Weighted cluster bounds for the extended Hubbard model on a two-dimensional net with triangles, four-rings and four sites per cell at n = 1

Spin-½ electrons move on an infinite two-dimensional lattice with sites A, B, C and D in each cell. Each cell's bonds, with the far end's cell offset in brackets, are of four types:
  α: A–B, B–C
  β: A–C
  γ: C–D, D–A(1,0)
  δ: A–B(0,1), C–B(1,1)
Coordination numbers are 4 for A, B and C, and 2 for D.

  H = Σ_bonds [−t T_ij + V q_i q_j] + Σ_sites (U/2) q_i²,

with T_ij = Σ_σ (c†_iσ c_jσ + h.c.) and q_i = n_i − 1. Here t = 1, V = −0.5 and U = 10. There is n = 1 electron per site, and e is the ground-state energy per site. How well do clusters of 2 to 8 sites bound e from below?

Bounds are rounded outwards (lower ones down, upper ones up), and levels are rounded down unless marked “about”. Unless stated otherwise, gaps and percentages come from the printed numbers.

Single bonds. Sharing each site's terms equally among its bonds writes H as a sum of two-site operators h.
  α, 2 per cell (1 = A, 2 = B): h = −T_12 − 0.5 q_1 q_2 + 1.25(q_1² + q_2²). With N = 0 to 4 electrons the lowest levels are 2, 0.25, −1, 0.25 and 2.
  β, 1 per cell (1 = A, 2 = C): the same h as α.
  γ, 2 per cell (1 = C, 2 = D): h = −T_12 − 0.5 q_1 q_2 + 1.25 q_1² + 2.5 q_2². The levels are 3.25, 1.875 − 0.125√89 ≥ 0.6957, 2.125 − 0.125√545 ≥ −0.7932, 1.875 − 0.125√89 ≥ 0.6957 and 3.25.
  δ, 2 per cell (1 = A, 2 = B): the same h as α.
The minima add, so e ≥ [2 × (−1) − 1 + 2 × (−0.7932) + 2 × (−1)]/4 = −1.6466.

Upper bounds come from trial states. Uncorrelated sites, filled at random so as to minimize just the on-site terms, have energy 0. A Hartree–Fock state (local spins up to 0.48, a net spin of 0.03 per site) gives e ≤ −0.2851. Separate strips holding 19/21 of the bonds, in matrix-product states of bond dimension 120, give e ≤ −0.3141. A gap is the distance from a lower bound to −0.3141, relative to the energy 0.3141 gained over the uncorrelated sites.

Anderson's clusters. Averaging a ground state over the lattice's symmetries keeps its energy and gives equivalent terms equal means. The equivalent sites are A ~ C. So if a cluster operator h has the same total coefficient, for each type of term, as one cell of H − μ Σ q_i, then 4e = ⟨h⟩, which is at least the lowest level λ of h over all sectors of particle number and Sᶻ. Each bound has its own best μ, and a cluster's means refer to a mixture of the lowest states of h with the right density. Several clusters (I, II, …) may share h, and then their λ add. In equal sharing, each of them counts once for every symmetric copy that it has per cell. The table gives the lower bound on e when each total is shared equally, and when the shares are optimized. Sites are named by position, so B10 is site B of cell (1,0).
row | sites | shape | bonds | largest sector | equal weights | optimized | gap | seconds
(a) | A00 B00 C00; C00 D00 B11 | triangle; path | 2α 1β; 1γ 1δ | 9 | −0.8059 | −0.7866 | 150% | 0.1
(b) | A00 B00 C00 D00; C00 D00 A10 B11 | triangle, one dangling site; 4-ring | 2α 1β 1γ; 2γ 2δ | 36 | −0.7105 | −0.6123 | 95% | 0.3
(c) | A00 B00 C00 D00 B11 | triangle, two dangling sites | 2α 1β 1γ 1δ | 100 | −0.7266 | −0.5417 | 72% | 0.2
(d) | C00 D00 A10 A11 B11 C11 | triangle, 4-ring | 2α 1β 2γ 2δ | 400 | −0.5588 | −0.5455 | 74% | 0.3
(e) | C00 D00 D01 A10 A11 B11 C11 | triangle, 4-ring, one dangling site | 2α 1β 3γ 2δ | 1225 | −0.5372 | −0.5034 | 60% | 2
(f) | D00 A10 B10 C10 D10 B11 B21 | triangle, four dangling sites | 2α 1β 2γ 2δ | 1225 | −0.5376 | −0.5334 | 70% | 0.7
(g) | A00 B00 C00 D00 A10 B10 C10 B11 | two triangles, 4-ring | 4α 2β 2γ 2δ | 4900 | −0.5721 | −0.4425 | 41% | 9
With equal weights (c) and (g) each lose to some smaller cluster. Optimized, (e) with 7 sites beats every equal-weight row.

Number the sites as listed, from 1. Row (a) has bonds α 12 23, β 13 in I and γ 12, δ 13 in II. Its optimized weights, at μ = 1.06, round to
  h on I = −2(T_12 + T_23)/2 − T_13 + 3.73(q_1² + q_3²)/2 + 2.46 q_2² − (q_1 q_2 + q_2 q_3)/2 − 0.5 q_1 q_3 − 1.06(q_1 + q_3)/2.
  h on II = −2 T_12 − 2 T_13 + 6.27 q_1² + 2.54 q_3² + 5 q_2² − q_1 q_2 − q_1 q_3 − 1.06 q_1 − 1.06 q_3 − 1.06 q_2.
With 0, 1, 2, … electrons the lowest levels are about 5.75, 2.33, −0.63, −1.151, −0.37, 1.46, 3.63 on I; 14.99, 7.33, 1.35, −1.995, −0.77, 3.09, 8.63 on II. The proved minima give e ≥ [−1.1511 − 1.9953]/4 = −0.7866.

Row (b) has bonds α 12 23, β 13, γ 34 in I and γ 12 23, δ 14 34 in II. Its optimized weights, at μ = 0.34, round to
  h on I = −0.97 T_12 − 1.03 T_23 − T_13 − 0.07 T_34 + 0.61 q_1² + 5.25 q_3² + 2.36 q_2² + 0.51 q_4² − 2.57 q_1 q_2 + 1.57 q_2 q_3 − 0.5 q_1 q_3 + 4.01 q_3 q_4 − 0.32 q_1 − 0.32 q_3 − 0.7 q_2 + 0.2 q_4.
  h on II = −1.93(T_12 + T_23)/2 − 2(T_14 + T_34)/2 + 4.14(q_1² + q_3²)/2 + 2.64 q_4² + 4.49 q_2² − 5.01(q_1 q_2 + q_2 q_3)/2 − (q_1 q_4 + q_3 q_4)/2 − 0.04(q_1 + q_3)/2 + 0.36 q_4 − 0.54 q_2.
The levels are about 12.38, 1.51, −0.964, −0.962, −0.958, −0.916, −0.962, −0.08, 10.10 on I; 5.48, 3.30, 1.37, −0.03, −1.493, 0.01, 1.00, 2.39, 5.04 on II. The proved minima give e ≥ [−0.9642 − 1.4932]/4 ≥ −0.6144. A separate certificate, not shown, has less rounded coefficients, and its own minima over all particle numbers give −0.6123.

Row (c) has bonds α 12 23, β 13, γ 34, δ 35. Its optimized weights, at μ = −0.16, round to
  h = −0.43 T_12 − 1.57 T_23 − T_13 − 2 T_34 − 2 T_35 + 0.03 q_1² + 9.97 q_3² + 2.16 q_2² + 2.84 q_5² + 5 q_4² − 1.17 q_1 q_2 + 0.17 q_2 q_3 − 0.5 q_1 q_3 − q_3 q_4 − q_3 q_5 − 0.06 q_1 + 0.38 q_3 − 0.3 q_2 + 0.46 q_5 + 0.16 q_4.
The levels are about 15.86, 6.86, 1.59, −0.89, −2.169, −2.169, −2.163, −1.34, 1.83, 7.49, 17.14. The proved minimum gives e ≥ −2.1691/4 ≥ −0.5423. A separate certificate with less rounded coefficients gives −0.5417.

Row (e) has bonds α 56 67, β 57, γ 12 24 35, δ 16 46. In its certificate, at μ = −0.95, h is the sum over rows of the coefficient times the average of the operators.
operators | equal share | mean at equal shares (uncertified) | optimized coefficient, rounded
T_ij on α bonds, total −2:
  T_56 | 1/2 | 0.26 | −1.14
  T_67 | 1/2 | 0.33 | −0.86
T_ij on γ bonds, total −2:
  T_12, T_24 | 2/3 | 0.56 | −1.55
  T_35 | 1/3 | 0.53 | −0.45
q_i² on A and C, total 10:
  q_1², q_4² | 1/2 | 0.07 | 2.56
  q_5² | 1/4 | 0.13 | 5.85
  q_7² | 1/4 | 0.11 | 1.59
q_i² on D, total 5:
  q_2² | 1/2 | 0.06 | 4.86
  q_3² | 1/2 | 0.03 | 0.14
q_i q_j on α bonds, total −1:
  q_5 q_6 | 1/2 | −0.01 | −0.06
  q_6 q_7 | 1/2 | −0.02 | −0.94
q_i q_j on γ bonds, total −1:
  q_1 q_2, q_2 q_4 | 2/3 | −0.03 | −2.04
  q_3 q_5 | 1/3 | −0.03 | 1.04
q_i on A and C, total 1.9:
  q_1, q_4 | 1/2 | 0.01 | 2.05
  q_5 | 1/4 | −0.01 | −0.02
  q_7 | 1/4 | −0.01 | −0.13
q_i on D, total 0.95:
  q_2 | 1/2 | 0.001 | 0.78
  q_3 | 1/2 | 0.001 | 0.17
The terms that leave no choice add −T_57 − 2(T_16 + T_46)/2 + 5 q_6² − 0.5 q_5 q_7 − (q_1 q_6 + q_4 q_6)/2 + 0.95 q_6.
The levels are about 12.70, 5.80, 2.34, −0.09, −1.51, −1.989, −2.016, −2.013, −1.70, −0.07, 1.96, 4.57, 8.63, 13.40, 20.30. The proved minimum gives e ≥ −2.0162/4 ≥ −0.5041. A separate certificate with less rounded coefficients gives −0.5034. Equal weights let ⟨T_67⟩ exceed ⟨T_56⟩ by 0.07, and the optimum brings both to about 0.27.

Reweighting (e) gains 0.0338, or 15% of its gap at equal weights. By the unrounded bounds of separate runs, reweighting only q_i² gives 69% of that gain, only q_i gives 11%, only T_ij gives 1% and only q_i q_j gives 1%. Reweighting all but q_i² gives 13%, all but q_i gives 91%, all but T_ij gives 91% and all but q_i q_j gives 99%.

The gap 0.1893 of (e) splits among the terms of H by the difference of their uncertified means:
term | coefficient per site | mean in the bound | in the best trial state | part of the gap
T_ij on α bonds | −0.5 | 0.273 | 0.364 | −0.046
T_ij on β bonds | −0.25 | 0.807 | 0.185 | 0.156
T_ij on γ bonds | −0.5 | 0.481 | 0.421 | 0.030
T_ij on δ bonds | −0.5 | 0.724 | 0.321 | 0.202
q_i² on A and C | 2.5 | 0.082 | 0.058 | −0.060
q_i² on B | 1.25 | 0.118 | 0.062 | −0.070
q_i² on D | 1.25 | 0.047 | 0.039 | −0.010
q_i q_j on α bonds | −0.25 | −0.012 | −0.016 | 0.001
q_i q_j on β bonds | −0.125 | −0.046 | −0.008 | −0.005
q_i q_j on γ bonds | −0.25 | −0.022 | −0.018 | −0.001
q_i q_j on δ bonds | −0.25 | −0.045 | −0.013 | −0.008

Result: −0.4425 ≤ e ≤ −0.3141, a gap of 41%. The lower bound comes from row (g), by a separate certificate that is not shown. The best mean-field energy found, −0.2851, is too high by 0.0290 to 0.1574.